Is the CCSD density matrix that of any state? Nitramide (N₂H₂O₂) with its H1–N1–N2–O1 dihedral at 125°, (10e, 9o)

The model geometry is planar C2v, with these bond lengths in Å: N1–N2 1.35; N2–O1, N2–O2 1.21; N1–H1, N1–H2 1.01. Angles: O1–N2–N1 116°, H1–N1–N2 117°. From there the two halves turn rigidly about N1–N2, until the dihedral H1–N1–N2–O1 is 125°. H is the Coulomb Hamiltonian of 10 electrons in the 9 natural orbitals of a ¹A CASSCF/cc-pVDZ solution, with 11 inner orbitals (6 a, 5 b) kept full. This finite model is defined by its integrals in double precision, and its lower bounds say nothing about the continuum.

Orbitals (C2 labels; main atomic weights):
1 (a): σ(N–N, N–O); N2 2s 44%, N1 2p 24%, O 2p 21%
2 (a): σ(N–N, N–O); N2 2p 39%, O 2p 34%
3 (b): π(N–O); N2 2p 55%, O 2p 45%
4 (b): σ(N–O); O 2p 60%, N2 2p 38%
5 (a): nonbonding; O 2p 99%
6 (b): π*(N–O); O 2p 53%, N2 2p 43%
7 (a): σ*(N–O); O 2p 40%, N2 2s 39%
8 (b): σ*(N–O); N2 2p 43%, O 2p 35%
9 (a): σ*(N1–N2); N2 2p 36%, N1 2p 33%

The determinant Φ with occupations |222220000⟩ lies at −259.6335 hartree. E is H's lowest singlet eigenvalue, in millihartree (mEh) from there, and −E will be called the correlation energy. Which positivity conditions do the CCSD moments break, and does that take the CCSD energy below E?

Energy bounds are rounded outwards (lower ones down, upper ones up), and the Hartree–Fock, MP2, CCSD and CCSD(T) energies towards E. The bounds' gaps, and the percentages that follow, come from the printed numbers.

⟨H⟩ is linear in the one- and two-electron density matrices (the moments), so its minimum under conditions that every state obeys is a lower bound, here certified in interval arithmetic. The minimizing moments are called the optimum. With annihilators a, occupations n = a†a and their total N, ⟨B†B⟩ ≥ 0 for any linear combination B of monomials aa (D), a†a† (Q) or a†a (G). For aaa (T1) or a†aa (T2), the three-electron terms cancel in ⟨B†B + BB†⟩ ≥ 0. The moments are spin-invariant, and obey the sum rules ⟨X(N − 10)⟩ = ⟨XS_z⟩ = 0 for X = 1 or a†a.

Full CI (2,676 ¹A functions) gives a state Ψ with the leading weights |222220000⟩ 0.913, |222202000⟩ 0.030, |222111100⟩ 0.0090, |221121010⟩ 0.0064, |220222000⟩ 0.0053, |211221100⟩ 0.0036. Ψ proves E ≤ −170.876 and is numerically exact, so a lower bound's gap to that is its own slack. MP2, CCSD (iterated from the CISD amplitudes) and CCSD(T) are floating-point values for the same H, on the restricted Hartree–Fock solution that Φ relaxes to. Its HOMO–LUMO gap is 0.63 hartree. In mEh from Φ, it lies at −2.371, MP2 at −146.794, CCSD at −165.414 and CCSD(T) at −169.601.

The CCSD moments are symmetrized matrix elements between its left (Λ) and right states. They obey the sum rules and give its energy, but since the two states differ, squares need not be positive. Like the optima, they are uncertified. In this selection, n with no arrow counts both spins, and S is an orbital's spin.
rounded mean of | Ψ | CCSD | DQG+T1+T2 | DQG
n₁ | 1.983 | 1.984 | 1.983 | 1.977
n₂ | 1.975 | 1.976 | 1.974 | 1.971
n₃ | 1.972 | 1.975 | 1.971 | 1.962
n₄ | 1.968 | 1.970 | 1.967 | 1.965
n₅ | 1.923 | 1.938 | 1.922 | 1.910
n₆ | 0.104 | 0.086 | 0.105 | 0.122
n₇ | 0.033 | 0.030 | 0.034 | 0.038
n₈ | 0.024 | 0.023 | 0.024 | 0.030
n₉ | 0.019 | 0.019 | 0.020 | 0.025
a†₆↑a†₆↓a₅↓a₅↑ | −0.169 | −0.153 | −0.169 | −0.181
a†₆↑a†₆↓a₃↓a₃↑ | −0.072 | −0.070 | −0.072 | −0.084
a†₈↑a†₈↓a₄↓a₄↑ | −0.050 | −0.049 | −0.050 | −0.064
S₅·S₆ | −0.009 | −0.009 | −0.009 | −0.008
S₃·S₆ | −0.008 | −0.008 | −0.008 | −0.006

An eigenvalue is the least value of a condition's mean square over B with coefficients of norm 1. For the CCSD moments:
condition | eigenvalue | its operator B
D | −0.00006 | 0.77 a₈↓a₈↑ + 0.60 a₇↓a₇↑ − 0.12 a₉↓a₇↑ + 0.12 a₉↑a₇↓ − 0.11 a₆↓a₆↑ + …
Q | −0.00011 | 0.73 a†₃↑a†₃↓ + 0.64 a†₅↑a†₅↓ + 0.15 a†₆↑a†₆↓ − 0.12 a†₁↑a†₁↓ − 0.11 a†₄↑a†₄↓ + …
G | −0.00007 | 0.43 a†₃↑a₆↑ − 0.43 a†₃↓a₆↓ − 0.38 a†₄↑a₈↑ + 0.38 a†₄↓a₈↓ − 0.29 a†₂↑a₇↑ + …
T1 | above −10⁻⁵ | –
T2 | −0.00019 | 0.45 n₆↓a₆↑ + 0.31 a†₄↑a₈↑a₃↑ + 0.26 n₇↓a₆↑ − 0.24 a†₄↑a₇↑a₅↑ + 0.21 a†₂↑a₇↑a₃↑ + …

CCSD violates D, for example on orbitals 1, 2 [σ(N–N, N–O)], 7 [σ*(N–O)] and 9 [σ*(N1–N2)]. Take B₁ = a₂↑a₁↑ and B₂ = a₉↑a₇↑.
rounded mean of | Ψ | CCSD
B₁†B₁ = n₁↑n₂↑ | 0.979118 | 0.979916
B₂†B₂ = n₇↑n₉↑ | 0.000320 | 0.000142
B₁†B₂ = a†₁↑a†₂↑a₉↑a₇↑ | 0.012130 | 0.011986
In the last column the cross term's size exceeds the Cauchy–Schwarz limit √(0.979916×0.000142) = 0.011796. For B = B₁ − 74B₂, ⟨B†B⟩ = 0.979916 + 5476×0.000142 − 148×0.011986 = −0.016420, against 0.936198 in Ψ.

CCSD violates Q, for example on orbitals 3 [π(N–O)], 4 [σ(N–O)], 6 [π*(N–O)] and 8 [σ*(N–O)]. Take B₁ = a†₆↑a†₈↑ and B₂ = a†₃↑a†₄↑.
rounded mean of | Ψ | CCSD
B₁†B₁ = (1−n₆↑)(1−n₈↑) = 1 − n₆↑ − n₈↑ + n₆↑n₈↑ | 0.938606 | 0.947363
B₂†B₂ = (1−n₃↑)(1−n₄↑) = 1 − n₃↑ − n₄↑ + n₃↑n₄↑ | 0.001553 | 0.001092
B₁†B₂ = a₈↑a₆↑a†₃↑a†₄↑ = a†₃↑a†₄↑a₈↑a₆↑ | −0.033243 | −0.032493
In the last column the cross term's size exceeds the Cauchy–Schwarz limit √(0.947363×0.001092) = 0.032164. For B = B₁ + 27B₂, ⟨B†B⟩ = 0.947363 + 729×0.001092 − 54×0.032493 = −0.011191, against 0.275621 in Ψ.

CCSD violates G, for example on orbitals 3 [π(N–O)], 4 [σ(N–O)], 6 [π*(N–O)] and 8 [σ*(N–O)]. Take B₁ = a†₆↑a₄↓, B₂ = a†₄↑a₆↓ and B₃ = a†₃↑a₈↓.
rounded mean of | Ψ | CCSD
B₁†B₁ = n₄↓(1−n₆↑) = n₄↓ − n₄↓n₆↑ | 0.937674 | 0.946481
B₂†B₂ = (1−n₄↑)n₆↓ = n₆↓ − n₄↑n₆↓ | 0.005958 | 0.004653
B₃†B₃ = (1−n₃↑)n₈↓ = n₈↓ − n₃↑n₈↓ | 0.002441 | 0.002127
B₁†B₂ = a†₄↓a₆↑a†₄↑a₆↓ = −a†₄↑a†₄↓a₆↓a₆↑ | 0.006457 | 0.007020
B₁†B₃ = a†₄↓a₆↑a†₃↑a₈↓ = −a†₃↑a†₄↓a₈↓a₆↑ | 0.044545 | 0.044004
B₂†B₃ = a†₆↓a₄↑a†₃↑a₈↓ = −a†₃↑a†₆↓a₈↓a₄↑ | 0.000959 | 0.001024
For B = B₁ + 3B₂ − 21B₃, the last column gives ⟨B†B⟩ = 0.946481 + 9×0.004653 + 441×0.002127 + 6×0.007020 − 42×0.044004 − 126×0.001024 = −0.008707, against 0.114795 in Ψ.

The lower bounds L are:
conditions | L | gap over −E | seconds
DQ | −869.406 | 409% | 0.9
DQG | −194.964 | 14% | 1.2
DQG+T1 | −179.801 | 5.2% | 2.9
DQG+T1+T2 | −171.896 | 0.60% | 27
Each comes with an identity ⟨H⟩ − L = a sum of squares, which holds for any moments that obey the sum rules. Split by condition, the certificates found give, in mEh:
certificate | moments | D | Q | G | T1 | T2 | rounding | ⟨H⟩ − L
DQ | Ψ | 243.071 | 455.458 | – | – | – | 0.001 | 698.530
DQ | CCSD | 242.967 | 461.025 | – | – | – | 0.000 | 703.992
DQG | Ψ | 1.558 | 4.570 | 17.960 | – | – | 0.000 | 24.088
DQG | CCSD | 1.526 | 5.267 | 22.758 | – | – | −0.001 | 29.550
DQG+T1 | Ψ | 0.121 | 0.472 | 3.410 | 4.921 | – | 0.001 | 8.925
DQG+T1 | CCSD | 0.095 | 0.715 | 8.604 | 4.973 | – | 0.000 | 14.387
DQG+T1+T2 | Ψ | 0.004 | 0.014 | 0.443 | 0.000 | 0.559 | 0.000 | 1.020
DQG+T1+T2 | CCSD | 0.003 | 0.086 | 2.011 | 0.000 | 4.383 | −0.001 | 6.482

CCSD is at least 5.462 mEh above E (about 3.2% of −E), although no state has its moments. CCSD(T) is at least 1.275 mEh above E (about 0.75% of −E). MP2 is at least 24.082 mEh above E (about 14% of −E).